Band bottom of a body-centred cubic array of quantum dots with space group Im3̄m

A particle in the infinite continuum has H = −∇²/(4π²) + V. The cell is spanned by perpendicular vectors of length 1, with the extra translation (1/2, 1/2, 1/2). With centres in fractional coordinates, V = −3 in a ball of radius 0.26 centred at (0, 0, 0); and V = 0 elsewhere. Bound its least energy E₀.

Bounds are rounded outwards (lower ones down, upper ones up), and each term in a sum's upper bound is rounded up. Percentage widths come from the printed numbers.

The balls fill f = 2×(4π/3)×0.26³ ≈ 0.147244 of the cell. So ⟨V⟩ ≈ −0.44173, its variance is σ² ≈ 1.130, and −3 ≤ E₀ ≤ −0.441. Wave vectors are listed in the reciprocal basis, so exp(2πi G·r) is periodic for integers G = (h, j, l) with h + j + l even, and |G|² = h² + j² + l². The ground state is periodic, and every wave but the constant has kinetic energy t = |G|² ≥ 2. Temple's bound fails, since 2 − 3 doesn't exceed ⟨V⟩. Capping all those t at 2 lowers H to 2 + V minus 2 times the projector on the constant. So E is a lower bound if 2 + V − E is positive, with harmonic mean at least 2. At E = −1.565 that mean is 1/(0.147244/0.565 + 0.852756/3.565) ≈ 2.0008.

The Fourier coefficients are V(G) = V f F S, where F = 3(sin x − x cos x)/x³ at x = 2π|G| × radius, and S is the mean of exp(−2πi G·r) over the centres. Let w sum |V(G)|² over a set of equivalent G, so that by Parseval the w total σ². Off the constant, H ≥ t − 3, so by the Schur complement any E below −1 with Σ w/(t − 3 − E) ≤ ⟨V⟩ − E is a lower bound. Try E = −1.642, with F and w calculated from unrounded values:

G | count | t | x | F | S | w | w/(t − 1.358) ≤
(1, 1, 0) | 12 | 2 | 2.31 | 0.559 | 1 | 0.73045 | 1.1378
(2, 0, 0) | 6 | 4 | 3.27 | 0.268 | 1 | 0.08411 | 0.0319
(2, 1, 1) | 24 | 6 | 4.00 | 0.087 | 1 | 0.03525 | 0.0076
(2, 2, 0) | 12 | 8 | 4.62 | −0.017 | 1 | 0.000709 | 0.0002
(3, 1, 0) | 24 | 10 | 5.17 | −0.069 | 1 | 0.0222 | 0.0026
(2, 2, 2) | 8 | 12 | 5.66 | −0.086 | 1 | 0.0115 | 0.0011
(3, 2, 1) | 48 | 14 | 6.11 | −0.081 | 1 | 0.06200 | 0.0050
(4, 0, 0) | 6 | 16 | 6.53 | −0.065 | 1 | 0.00500 | 0.0004

The remaining 0.179, or 16% of σ², has t ≥ 18 and adds at most 0.0108. The total, 1.1974, is under ⟨V⟩ − E ≥ 1.2002, so E₀ ≥ −1.642, which is worse than −1.565.

In real space, cut out a ball of radius 0.433 around each dot, with a free (Neumann) wall, which can only lower the energy. These don't overlap, and H ≥ 0 between them. At E = −1.299 the radial solution sin(qr)/r has q ≈ 8.195, no node, and u′/u ≈ −8.98 at r = 0.26. The outer solution, with decay rate 7.161 and no slope at the wall, has the lower value −8.99 there. Joined, they make a positive u with Hu ≥ Eu, so E₀ ≥ −1.299, which is better than −1.565.

Now keep all waves below t = Λ, and write [g] for a function's matrix in them. Schur's bound subtracts ([V²] − [V]²)/(Λ − 3 − E) from [V]. Capping the kinetic energy at Λ replaces [V] by [1/(Λ + V − E)]⁻¹ − Λ + E, since a positive g is at least [1/g]⁻¹. Either way, E is a lower bound if t plus that matrix has no eigenvalue below E.

waves | Λ | Ritz (upper) | Schur | capped | width/(⟨V⟩ − E₀) | time
1 | 2 | −0.44 | −1.82 | −1.57 | 147% | 5 ms
13 | 4 | −1.03 | −1.59 | −1.35 | 42% | 5 ms
55 | 10 | −1.196 | −1.253 | −1.245 | 6.4% | 9 ms
141 | 18 | −1.205 | −1.228 | −1.225 | 2.6% | 30 ms
381 | 34 | −1.2096 | −1.2177 | −1.2173 | 1.0% | 0.2 s
959 | 62 | −1.2115 | −1.2146 | −1.2145 | 0.39% | 2.7 s

So −1.2145 ≤ E₀ ≤ −1.2115. The table's percentages take ⟨V⟩ − E₀ as 0.76977. From 141 waves on, the width falls about as Λ^−1.5. The Ritz state has kinetic energy 0.91, and 71% of its weight in the balls, which fill 15%.

Second-order perturbation theory has Σw/t ≈ 0.3652 + 0.0210 + 0.0059 + 0.0001 + 0.0022 + 0.0010 + 0.0044 + 0.0003, plus at most 0.0100. Its energy, in [−0.852, −0.841], is provably too high.

At other strengths:

V scaled by | ⟨V⟩ | capped, one wave | E₀ from 381 waves
−1 | 0.442 | 0.183 | [0.2262, 0.2283]
0.25 | −0.110 | −0.157 | [−0.1417, −0.1413]
1 | −0.442 | −1.565 | [−1.2173, −1.2096]
4 | −1.767 | −10.342 | [−9.394, −9.339]